Making a bootstrap see the offset charge of a loop of three Josephson junctions

Superconducting islands 1 and 2 and the ground, 0, are joined by the junctions 1–0, 1–2 (flux phase π) and 2–0 (area 2). A junction of the default area, 1, has capacitance C and Josephson energy 2, in units of e²/2C. H = 4(n − g)ᵀc⁻¹(n − g) + V, where c is the capacitance matrix in units of C, nⱼ = −i ∂/∂φⱼ counts Cooper pairs, with no cut-off, the offset charges are g = (0.3, 0), and
  V = −2 cos φ₁ − 4 cos φ₂ + 2 cos(φ₁ − φ₂).
Bound the ground energy E₀.

Bounds, including those on the charging energy, ε and the shift, are rounded outwards (lower ones down, upper ones up). Gaps and percentages come from the printed numbers.

Here c = [2, −1; −1, 3], so the charging energy at g = 0 is 2.4n₁² + 1.6n₁n₂ + 1.6n₂². With the offsets it is 2.4n₁² + 1.6n₁n₂ + 1.6n₂² − 1.44n₁ − 0.48n₂ + 0.216. With uⱼ = exp(iφⱼ), n − g has the same commutators as n, so squares alone can't prove more than the ground energy at g = 0. But charges are integers, which makes each of these products P nonnegative:
  n₁(n₁ − 1), n₂(n₂ − 1), (n₁ + n₂)(n₁ + n₂ − 1), (n₁ − n₂)(n₁ − n₂ − 1)

Subtracting
  0.9n₁(n₁ − 1)
leaves the charging energy 1.5n₁² + 1.6n₁n₂ + 1.6n₂² − 0.54n₁ − 0.48n₂ + 0.216, which is at least 0.1595 for all real n. Its offset can only raise the energy, so E₀ ≥ 0.1595 + min ε, where ε is the local energy of any exp F under 1.5n₁² + 1.6n₁n₂ + 1.6n₂² + V. Take
  F = 0.46 cos φ₁ + 0.98 cos φ₂ − 0.46 cos(φ₁ − φ₂)
  ∂₁F = −0.46 sin φ₁ + 0.46 sin(φ₁ − φ₂)
  ∂₂F = −0.98 sin φ₂ − 0.46 sin(φ₁ − φ₂)
  ε = −1.08572 − 0.94936 cos φ₁ − 2.28388 cos φ₂ + 0.1587 cos 2φ₁ + 0.36064 cos(φ₁ + φ₂) + 0.94936 cos(φ₁ − φ₂) + 0.76832 cos 2φ₂ − 0.14812 cos(2φ₁ − φ₂) − 0.36064 cos(φ₁ − 2φ₂) + 0.1587 cos(2φ₁ − 2φ₂)
A sum of squares proves ε ≥ −2.86, so E₀ ≥ −2.7005. With more harmonics,
  F = 0.51 cos φ₁ + 1.23 cos φ₂ − 0.02 cos(φ₁ + φ₂) − 0.51 cos(φ₁ − φ₂) − 0.05 cos 2φ₂ + 0.02 cos(φ₁ − 2φ₂)
  ε = −1.61035 − 0.66932 cos φ₁ − 1.60621 cos φ₂ + 0.194055 cos 2φ₁ + 0.36704 cos(φ₁ + φ₂) + 0.66932 cos(φ₁ − φ₂) + 0.89236 cos 2φ₂ − 0.02346 cos(2φ₁ + φ₂) − 0.18107 cos(2φ₁ − φ₂) − 0.09984 cos(φ₁ + 2φ₂) − 0.36704 cos(φ₁ − 2φ₂) − 0.1978 cos 3φ₂ + 0.00094 cos(2φ₁ + 2φ₂) + 0.194055 cos(2φ₁ − 2φ₂) + 0.0048 cos(φ₁ + 3φ₂) + 0.09984 cos(φ₁ − 3φ₂) + 0.008 cos 4φ₂ − 0.02346 cos(2φ₁ − 3φ₂) − 0.0048 cos(φ₁ − 4φ₂) + 0.00094 cos(2φ₁ − 4φ₂)
Now ε ≥ −2.75, so E₀ ≥ −2.5905. On the charge states (0, −1), (0, 0), (0, 1), (0, 2), (1, −1),
  H = [2.296, −2, 0, 0, −1; −2, 0.216, −2, 0, 1; 0, −2, 1.336, −2, 0; 0, 0, −2, 5.656, 0; −1, 1, 0, 0, 1.656],
and the vector (0.42, 1, 0.68, 0.17, −0.15) gives E₀ ≤ −2.12.

Level L imposes ⟨O†O⟩ ≥ 0 on products of up to L of V's exponentials, or up to L − 1 and one charge, and ⟨O†PO⟩ ≥ 0 on products of up to L − 1. The duals are checked exactly. The gap is the distance to the best upper bound, relative to the shift E₀(g) − E₀(0) ≈ 0.171.

L | free moments | lower bound without P | with P | gap | seconds
1 | 20 | −2.85 | −2.76 | 2.5 | 0.02
2 | 98 | −2.5265 | −2.3615 | 0.15 | 0.3
3 | 248 | −2.5111 | −2.3410 | 0.027 | 8

A trial state with all |nⱼ| ≤ 15 gives E₀ ≤ −2.3364. At g = 0, the last bound without P and a similar trial state put E₀(0) in [−2.5111, −2.5069], so the shift lies in [0.1659, 0.1747]. At level 2 the heaviest term with P is about 0.94 O†PO, with P = n₁(n₁ − 1) and O ≈ 1 − 0.1u₁ + 0.1u₂ + 0.1u₂⁻¹ − 0.2u₁⁻¹ + 0.1u₁u₂⁻¹ + 0.2u₁⁻¹u₂, rounded to tenths and without any smaller terms.

kept at level 2 (selected cases) | lower bound | part of the full gain
no P | −2.5265 | 0%
only ⟨P⟩ ≥ 0 | −2.4100 | 70.6%
only single islands' P | −2.3615 | 100%
only P = n₁(n₁ − 1) | −2.3615 | 100%
only P = n₂(n₂ − 1) | −2.5265 | 0%
only P = (n₁ + n₂)(n₁ + n₂ − 1) | −2.5237 | 1.7%
everything | −2.3615 | 100%

The last optimum without P has ⟨n⟩ = g, and its least ⟨P⟩ is ⟨n₁(n₁ − 1)⟩ = −0.17, which no integer charge allows.

As the first offset varies:

g₁ | E₀, from level 2 and a trial state
0 | [−2.527, −2.506]
0.1 | [−2.509, −2.487]
0.2 | [−2.454, −2.431]
0.4 | [−2.241, −2.204]